A moment hierarchy for Cr₈Mn as a ring of 9

Sites 1…8 are Cr³⁺ (s = 3/2); site 9 is Mn²⁺ (s = 5/2). H = Σ J Sᵢ·Sⱼ over 9 bonds (model values, cm⁻¹):
J = 12 on 1–2, 2–3, 3–4, 4–5, 5–6, 6–7, 7–8
J = 10 on 1–9, 8–9
It has 393,216 states and 2 site symmetries. Enclose its ground-state energy E₀.

Bounds are rounded outwards (lower ones down, upper ones up). Gaps and percentages come from the printed bounds.

Luttinger–Tisza. As a matrix, J + diag(μ) ⪰ 0 for μ = 25.9 on {1,8}, 22.4 on {2…7} and 12.6 on {9}. Then H + ½Σ μSᵢ² is a sum of squares, and E₀ ≥ −½Σ μ s(s+1) = −½(2×25.9×3.75 + 6×22.4×3.75 + 12.6×8.75) ≥ −404.25. With s² instead, unentangled states have ⟨H⟩ ≥ −248.85.

Or split H into solvable pieces and their symmetry images, and add up the minima. S(A) sums the spins on the sites A:
  6 S₁·S(2,9) ≥ −6×(3/2)×(4 + 1) = −45; likewise S₈·S(7,9)
  6 S₂·S(1,3) ≥ −6×(3/2)×(3 + 1) = −36; likewise S₇·S(6,8)
  6 S₃·S(2,4) ≥ −6×(3/2)×(3 + 1) = −36; likewise S₆·S(5,7)
  6 S₄·S(3,5) ≥ −6×(3/2)×(3 + 1) = −36; likewise S₅·S(4,6)
  4 S₉·S(1,8) ≥ −4×(5/2)×(3 + 1) = −40
Pairs in several pieces get their full J: 2×6 = 12 on 1–2, 2–3, 3–4, 4–5; 6 + 4 = 10 on 1–9 (and pairs equivalent by symmetry). So E₀ ≥ −2×45 − 2×36 − 2×36 − 2×36 − 40 = −346. Luttinger–Tisza's optimum would make 6 S₁·S(2,9) ≈ −54.0, below its minimum.

From above, couple spins of sizes a and b to c (a ⊗ b → c), step by step. In a coupled state Sᵢ acts as gᵢS(A) (projection theorem), with g = 1 at first. Joining A to B adds the energy K times the product S(A)·S(B), where K = Σ J gᵢgⱼ over the bonds between them:
  Align S(5,7) to 3: g = 1/2.
  S₈ with S₉, 3/2 ⊗ 5/2 → 1: product (2 − 3.75 − 8.75)/2 = −5.25, K = 10, energy −52.5; g scales by (3.75 − 5.25)/2 = −3/4 and 7/4.
  S₁ with S(8,9), 3/2 ⊗ 1 → 1/2: product (0.75 − 3.75 − 2)/2 = −2.5, K = 10×(7/4) = 17.5, energy −43.75; g scales by (3.75 − 2.5)/0.75 = 5/3 and −2/3.
  S(1,8,9) with S₂, 1/2 ⊗ 3/2 → 1: product (2 − 0.75 − 3.75)/2 = −1.25, K = 12×(5/3) = 20, energy −25; g scales by (0.75 − 1.25)/2 = −1/4 and 5/4.
  S(1,2,8,9) with S₄, 1 ⊗ 3/2 → 5/2: product (8.75 − 2 − 3.75)/2 = 1.5, K = 0, energy 0; g scales by (2 + 1.5)/8.75 = 2/5 and 3/5.
  S(1,2,4,8,9) with S₃, 5/2 ⊗ 3/2 → 1: product (2 − 8.75 − 3.75)/2 = −5.25, K = 12×(1/2) + 12×(3/5) = 13.2, energy −69.3; g scales by (8.75 − 5.25)/2 = 7/4 and −3/4.
  S(1,2,3,4,8,9) with S₆, 1 ⊗ 3/2 → 5/2: product (8.75 − 2 − 3.75)/2 = 1.5, K = 0, energy 0; g scales by (2 + 1.5)/8.75 = 2/5 and 3/5.
  S(1,2,3,4,6,8,9) with S(5,7), 5/2 ⊗ 3 → 1/2: product (0.75 − 8.75 − 12)/2 = −10, K = 12×(21/50)×(1/2) + 2×12×(1/2)×(3/5) + 12×(−7/200)×(1/2) = 9.51, energy −95.1.
So E₀ ≤ −52.5 − 43.75 − 25 − 69.3 − 95.1 = −285.65, with S = 1/2.

Matrix-product states of spin 1/2 keeping 10, 30 and 100 multiplets (1 s) certify E₀ ≤ −316.57, −316.68 and −316.68. From below, minimize ⟨H⟩ over moments that obey ⟨O†O⟩ ≥ 0 for O in a growing span of operators, and two commutator conditions that any ground state meets. Quadratics are Sᵢ·Sⱼ, Sᵢ×Sⱼ and the symmetric traceless tensors SᵢᵃSⱼᵇ (also with i = j). Gaps are relative to the best trial energy, −316.68:
  the identity and the 9 spins, which is Luttinger–Tisza with the best μ (20 moments, <0.1 s): E₀ ≥ −403.93, gap 28%
  + quadratics on the 9 bonds (122 moments, <0.1 s): E₀ ≥ −326.42, gap 3.1%
  + quadratics on 18 pairs within distance 2 (262 moments, 0.2 s): E₀ ≥ −324.15, gap 2.4%
  + quadratics on all 36 pairs (366 moments, 0.6 s): E₀ ≥ −320.31, gap 1.1%
  + ⟨[H, Sᵢ·Sⱼ×Sₖ]⟩ = 0 (366 moments, 0.5 s): E₀ ≥ −319.99, gap 1.0%
  + ⟨[O†, [H, O]]⟩ ≥ 0 (366 moments, 2 s): E₀ ≥ −319.72, gap 0.96%
  + Sᵢ(Sⱼ·Sₖ) and Sᵢ·Sⱼ×Sₖ on connected sites (802 moments, 3 s): E₀ ≥ −318.10, gap 0.45%
So −35.345 ≤ E₀/9 ≤ −35.186. Entanglement gains at least −248.85 + 316.68 = 67.83 cm⁻¹, and the enclosure's width, 1.42, is 2.1% of that.

The quadratics gain 83.62 in reaching −320.31. That bound falls to −325.99 (7% of the gain lost) without Sᵢ·Sⱼ, falls to −373.48 (64% of the gain lost) without Sᵢ×Sⱼ and falls to −320.42 (under 1% of the gain lost) without the tensors.

Uncertified mean ⟨Sᵢ·Sⱼ⟩ in the last relaxation (trial state in brackets), for 16 of the 36 pairs:
  distance 1: −2.55 (−2.46) on 2 pairs like 1–2, −4.50 (−4.53) on 2 pairs like 1–9, −2.87 (−2.97) on 2 pairs like 2–3, −2.66 (−2.50) on 2 pairs like 3–4, −2.87 (−2.99) on 4–5
  distance 2: 1.51 (1.54) on 2 pairs like 1–3, 1.81 (1.81) on 1–8
  distance 3: −0.75 (−0.65) on 2 pairs like 1–4
  distance 4: 0.20 (0.28) on 2 pairs like 1–5
The pieces' gap of 9.3% arises as the trial state's unrounded correlations give 6 S₁·S(2,9) ≈ −41.9 against −45, 6 S₂·S(1,3) ≈ −32.6 against −36, 6 S₃·S(2,4) ≈ −32.8 against −36, 6 S₄·S(3,5) ≈ −32.9 against −36 and 4 S₉·S(1,8) ≈ −36.2 against −40.

With ⟨H⟩ at most the trial energy, quadratics and commutators certify that in any ground state ⟨Sᵢ·Sⱼ⟩, averaged over the 2 pairs like 1–2, is in [−2.81, −2.13], out of [−3.75, 2.25]. Likewise S(S+1) ≤ 3.9, so the total spin is at most 3/2.